A dilute three-dimensional Bose gas with two repulsive steps

Spinless bosons fill space, with ħ = mass = 1 and a pair potential v(r) that is 36 up to r = 0.5, 25 up to r = 1 and 0 beyond. We bound the ground-state energy per particle, e, in the thermodynamic limit, at the densities n = 0.00005, n = 0.000005, n = 10⁻¹² and n = 5×10⁻¹³.

Bounds on e are rounded outwards (lower ones down, upper ones up), and the gaps between them come from the printed numbers. Each k² is rounded down.

Solve ∇²f = vf outwards, with sinh(κr)/r and cosh(κr)/r, κ = √v: κ = 6 gives f′/f = 4.030 at r = 0.5 and κ = 5 gives f′/f = 4.0063 at r = 1. Matching 1 − a/r gives the scattering length a = 4.0063/5.0063 = 0.80025. Energies marked * are in units of the dilute limit, 2πna. The mean field would give e* ≤ 10.987.

Dyson's lemma. If −∇²f + vf = k²f has f > 0 and f′ ≥ 0 up to R, then integrating along rays in the other particles' Voronoi cells gives H ≥ k²X/2, where X counts the particles with a neighbour within R. The others form a packing, so their share is at most √2/(nR³) (Hales), and e ≥ k²(1 − share)/2.

From above, take such an f with f′(b) just above 0, scaled to 1 from b on. Its product over pairs has e = (n/2)∫g(v − ½∇²ln f) (Jackson–Feenberg). The bracket is nonnegative, and as f ≤ 1 the pair distribution obeys g ≤ f²/(1 − h)², with h = n∫(1 − f²). So e ≤ e₂/(1 − h)², where e₂ = (n/2)∫(f′² + vf²).

Quantity | n = 0.00005 | n = 0.000005 | n = 10⁻¹² | n = 5×10⁻¹³
na³ | 0.0000256 | 2.56×10⁻⁶ | 5.12×10⁻¹³ | 2.56×10⁻¹³
R | 38 | 85 | 15000 | 19000
k² | 0.0000454 | 0.00000397 | 7.11×10⁻¹³ | 3.5×10⁻¹³
packed share | 0.515 | 0.461 | 0.419 | 0.412
e* ≥ | 0.0437 | 0.0425 | 0.0410 | 0.0409
b | 15 | 30 | 5000 | 6000
h | 0.02326 | 0.00918 | 0.0000503 | 0.0000362
e₂* | 1.06772 | 1.0329 | 1.00019 | 1.0002
e* ≤ | 1.1192 | 1.0522 | 1.0003 | 1.0003

Cells (Lieb–Yngvason). In Neumann cells of side ℓ, keep a share η of the kinetic energy, with gap Δ = ηπ²/(2ℓ²), and turn the rest into UX, with U = (1 − η)k²/2. In the constant state |0⟩ of p particles, let q be the chance that a pair is within R, and q₀ ≤ 1 its value without walls. Then ⟨X⟩ ≥ x = p(q/q₀)(1 − (1 − q₀)^(p−1)), and counting pairs gives ⟨X²⟩/⟨X⟩ ≤ w = min(p, p(p − 1)q[2 + (p − 2)(4q₀ + (p − 3)q)]/x). Since X ≥ X|0⟩⟨0|X/⟨X⟩, the cell's energy Eₚ is at least the smaller root of E² − (Δ + Uw)E + ΔUx, and E₁ = 0. If Eₚ ≥ μp − c up to a p at which Eₚ ≥ μp, superadditivity extends that to all p, and e ≥ μ − c/(nℓ³). The tables show a few p, and their x, w and Eₚ* use unrounded inputs.

n = 0.00005: ℓ = 35, R = 15, k² = 0.000785 and η = 0.35 give Δ* = 5.61, U* = 1.01 and q = 0.1929. Take μ* = 0.2888.
p | 2 | 4 | 6
x | 0.3857 | 1.635 | 3.035
w | 2.000 | 4.000 | 6.000
Eₚ* | 0.2991 | 1.084 | 1.733
Eₚ* − μ*p | −0.2785 | −0.0712 | 0.0002
The worst of all p ≤ 6 is p = 1, so e* ≥ 0.2888 − 0.2888/2.14375, which certifies 0.154.

n = 0.000005: ℓ = 84, R = 28, k² = 0.000115 and η = 0.4 give Δ* = 11.1, U* = 1.37 and q = 0.1033. Take μ* = 0.3763.
p | 2 | 3 | 7 | 10
x | 0.2066 | 0.5718 | 2.966 | 5.199
w | 2.000 | 2.841 | 7.000 | 10.00
Eₚ* | 0.2313 | 0.6055 | 2.482 | 3.765
Eₚ* − μ*p | −0.5213 | −0.5234 | −0.1521 | 0.002
The worst of all p ≤ 10 is p = 3, so e* ≥ 0.3763 − 0.5234/2.96352, which certifies 0.199.

n = 10⁻¹²: ℓ = 26000, R = 2900, k² = 9.84×10⁻¹¹ and η = 0.12 give Δ* = 174, U* = 8.61 and q = 0.005110. Take μ* = 1.221.
p | 2 | 8 | 17 | 35 | 52
x | 0.01022 | 0.2812 | 1.331 | 5.533 | 11.76
w | 2.000 | 2.333 | 3.574 | 8.973 | 18.08
Eₚ* | 0.08013 | 2.196 | 10.25 | 39.08 | 67.13
Eₚ* − μ*p | −2.36187 | −7.572 | −10.507 | −3.655 | 3.638
The worst of all p ≤ 52 is p = 17, so e* ≥ 1.221 − 10.507/17.576, which certifies 0.623.

n = 5×10⁻¹³: ℓ = 34000, R = 3600, k² = 5.14×10⁻¹¹ and η = 0.11 give Δ* = 187, U* = 9.10 and q = 0.004401. Take μ* = 1.257.
p | 2 | 10 | 20 | 39 | 57
x | 0.008802 | 0.3883 | 1.600 | 5.957 | 12.29
w | 2.000 | 2.454 | 3.873 | 9.415 | 18.48
Eₚ* | 0.07300 | 3.205 | 13.01 | 44.39 | 74.46
Eₚ* − μ*p | −2.441 | −9.365 | −12.13 | −4.633 | 2.811
The worst of all p ≤ 57 is p = 20, so e* ≥ 1.257 − 12.13/19.652, which certifies 0.639.

Result | n = 0.00005 | n = 0.000005 | n = 10⁻¹² | n = 5×10⁻¹³
e* ≥, cells reoptimized for Temple's Ux(Δ − Uw)/(Δ − Ux) | 0.129 | 0.173 | 0.612 | 0.630
best gap/upper bound | 86% | 81% | 38% | 36%